The 4fπ level of PO²²⁺ at R = 1.5 bohr

An electron in ℝ³ has H = −½Δ − 15/r_A − 8/r_B in atomic units, with A and B fixed 1.5 apart. In ξ = (r_A+r_B)/1.5 and η = (r_B−r_A)/1.5, 4fπ has axial angular momentum m = 1, no node in ξ and 2 nodes in η. We enclose the 4fπ eigenvalue E.

Bounds are rounded outwards (lower ones down, upper ones up). Gaps and percentages come from the printed numbers, unless stated otherwise.

At R = 0 the level is the 4f state of charge 23, at −529/32. 2pπ, 3dπ and 4fπ never cross, so at large R they end at −225/8 (n = 2 on A), −25/2 (n = 3 on A) and −8 (n = 2 on B), 4fπ with parabolic numbers n₁ = 0, n₂ = 0.

With E = −(8/9)p², 2r_Ar_B(H−E) splits into
X = −∂(ξ²−1)∂ + 1/(ξ²−1) + p²(ξ²−1) − 34.5ξ on ξ > 1 and Y = −∂(1−η²)∂ + 1/(1−η²) + p²(1−η²) − 10.5η on |η| < 1.
Let α be X's lowest eigenvalue, and β Y's third. Both grow with p, and they cancel at the p of 4fπ. So any p and λ with α ≥ λ ≥ −β prove E ≥ −(8/9)p², and the reverse inequalities prove the reverse.

For a lower bound take p = 4.42 and λ = −23.4, and put ν = 34.5/2p = 1725/442 and x = 8.84(ξ−1). Expand in Laguerre functions, f = √x e^(−x/2) Σ cₖLₖ⁽¹⁾(x), whose squared norms go as the binomials C(k+1,1). X is the diagonal 17.68(k+1) − ν(ν−1) − 34.5, plus D†D with D = x d/dx + x/2 − 1283/442, minus 4.42/(x+17.68). D†D is a sum of squares that link neighbouring k. The last term is −1/4 plus more squares, since f²x/(x+17.68) is the minimum of (f−d)² + xd²/17.68 over a second series d with coefficients dₖ. Dropping the squares that reach k ≥ 3 can only lower X + 23.4. It leaves a diagonal tail ≥ 48.0 and this form, exact in the proof and rounded here:
−4.998c₀² + 25.36c₁² + 91.08c₂² + (2.403c₀ + 2c₁)² + 2(1.403c₁ + 3c₂)² + 0.25(c₀ − d₀)² + 0.5(c₁ − d₁)² + 0.75(c₂ − d₂)² + 0.02828(d₀ − d₁)² + 0.08484(d₁ − d₂)².
Gaussian elimination, here and below on the exact form, gives the pivots 0.278 (d₀), 0.800 (c₀), 0.609 (d₁), 4.73 (c₁), 0.823 (d₂), 94.3 (c₂). Each negative one counts an eigenvalue under λ, and with no negative pivot, α ≥ −23.4.

On series Σ (2l+1)uₗPₗ⁽¹⁾(η) of associated Legendre functions, Y − 23.4 has the form Σ C(l+1,2)[(2l+1)(l²+l−33.9)uₗ² + 10.5(l+2)(uₗ−uₗ₊₁)² + 19.5364(l+2)(l+3)(uₗ−uₗ₊₂)²/(2l+3)]. Dropping the squares that reach l ≥ 9 leaves a tail ≥ 56.1 and this symmetric 8×8 band matrix:
l | diagonal | to l+1 | to l+2 | pivot
1 | −17.31 | −31.5 | −46.89 | −17.3
2 | −93.55 | −126 | −167.5 | −36.2
3 | −41.18 | −315 | −390.7 | 131
4 | 607.4 | −630 | −745.9 | 1259
5 | 2742 | −1103 | −1262 | 775
6 | 7793 | −1764 | −1969 | 3626
7 | 14954 | −2646 | – | 7235
8 | 27932 | – | – | 23258
With 2 negative pivots, β ≥ 23.4 and E ≥ −(8/9)(4.42)² ≥ −17.37.

For an upper bound keep every square, but set the coefficients with k ≥ 3 or l ≥ 9 to zero, which can only raise α and β. At p = 4.4, λ = −23.42 and ν = 345/88, X + 23.42 gives
−5.180c₀² + 24.84c₁² + 90.06c₂² + (2.420c₀ + 2c₁)² + 2(1.420c₁ + 3c₂)² + 3(0.4205c₂)² + 0.25(c₀ − d₀)² + 0.5(c₁ − d₁)² + 0.75(c₂ − d₂)² + 0.02841(d₀ − d₁)² + 0.08523(d₁ − d₂)² + 0.1705d₂²,
with pivots 0.278 (d₀), 0.705 (c₀), 0.610 (d₁), −0.0557 (c₁), 1.03 (d₂), 1357 (c₂), so α < −23.42. Y − 23.42 gives Σ C(l+1,2)[(2l+1)(l²+l−33.92)uₗ² + 10.5(l+2)(uₗ−uₗ₊₁)² + 19.36(l+2)(l+3)(uₗ−uₗ₊₂)²/(2l+3)]:
l | diagonal | to l+1 | to l+2 | pivot
1 | −17.80 | −31.5 | −46.46 | −17.8
2 | −95.36 | −126 | −165.9 | −39.6
3 | −45.98 | −315 | −387.2 | 124
4 | 597.3 | −630 | −739.2 | 1153
5 | 2724 | −1103 | −1251 | 570
6 | 7763 | −1764 | −1951 | 1783
7 | 17804 | −2646 | – | −2874
8 | 35717 | – | – | 60744
With 3 negative pivots, β < 23.42 and E < −17.20.

Keeping N Laguerre and L Legendre terms, and tuning p, gives these bounds on E. The spreads are the distances between the two bounds on α, and on β, at the true p.
N | L | α spread | β spread | lower | upper | gap/(−E) | time
0 | 0 | – | – | −68.7 | none | – | 6 ms
2 | 4 | 0.09 | 5 | −22.7 | −16.2 | 38% | 7 ms
2 | 6 | 0.09 | 0.8 | −17.85 | −17.16 | 4.0% | 7 ms
3 | 8 | 7×10⁻⁵ | 0.02 | −17.244 | −17.231 | 0.075% | 7 ms
3 | 10 | 7×10⁻⁵ | 0.0001 | −17.23242 | −17.23229 | 0.00075% | 8 ms
4 | 12 | 8×10⁻⁸ | 2×10⁻⁷ | −17.23231023 | −17.23231000 | 1.3×10⁻⁶% | 8 ms
The first row, with no squares, solves 4p + 17.25/p − 297.5625/p² = 33.25. With long cuts but one whole group of squares omitted, the bound is −35.7 without p²(1−η²) (107% too low), −24.0 without 10.5(1−η) (39% too low), −20.3 without D†D (18% too low) and −17.255 without the differences of the dₖ (0.13% too low).

Uncertified, the eigenfunctions of X and Y for 4fπ have ⟨ξ⟩ = 1.304, ⟨ξ²⟩ = 1.744, ⟨η⟩ = −0.317 and ⟨η²⟩ = 0.500. So ⟨1/r_A⟩ = (4/3)(1.304 − 0.317)/(1.744 − 0.500) = 1.06, ⟨1/r_B⟩ = (4/3)(1.304 + 0.317)/(1.744 − 0.500) = 1.74. Their unrounded values give ⟨−½Δ⟩ = 12.6 and, by the virial theorem, dE/dR = 3.1.

Changing the number of ξ nodes from 0, cuts that reach a gap of 0.01% before rounding give:
level | ξ, η nodes | p | N | L | E
4fπ | 0, 2 | 4.4 | 3 | 9 | [−17.234, −17.232]
5fπ | 1, 2 | 3.4 | 4 | 9 | [−10.448, −10.447]
6fπ | 2, 2 | 2.8 | 6 | 8 | [−7.1511, −7.1508]
7fπ | 3, 2 | 2.4 | 7 | 8 | [−5.2339, −5.2337]
8fπ | 4, 2 | 2.1 | 9 | 8 | [−4.0062, −4.0060]
Written as −529/(2(n−δ)²), their midpoints have the quantum defects δ ≈ 0.082, −0.032, −0.082, −0.109 and −0.126.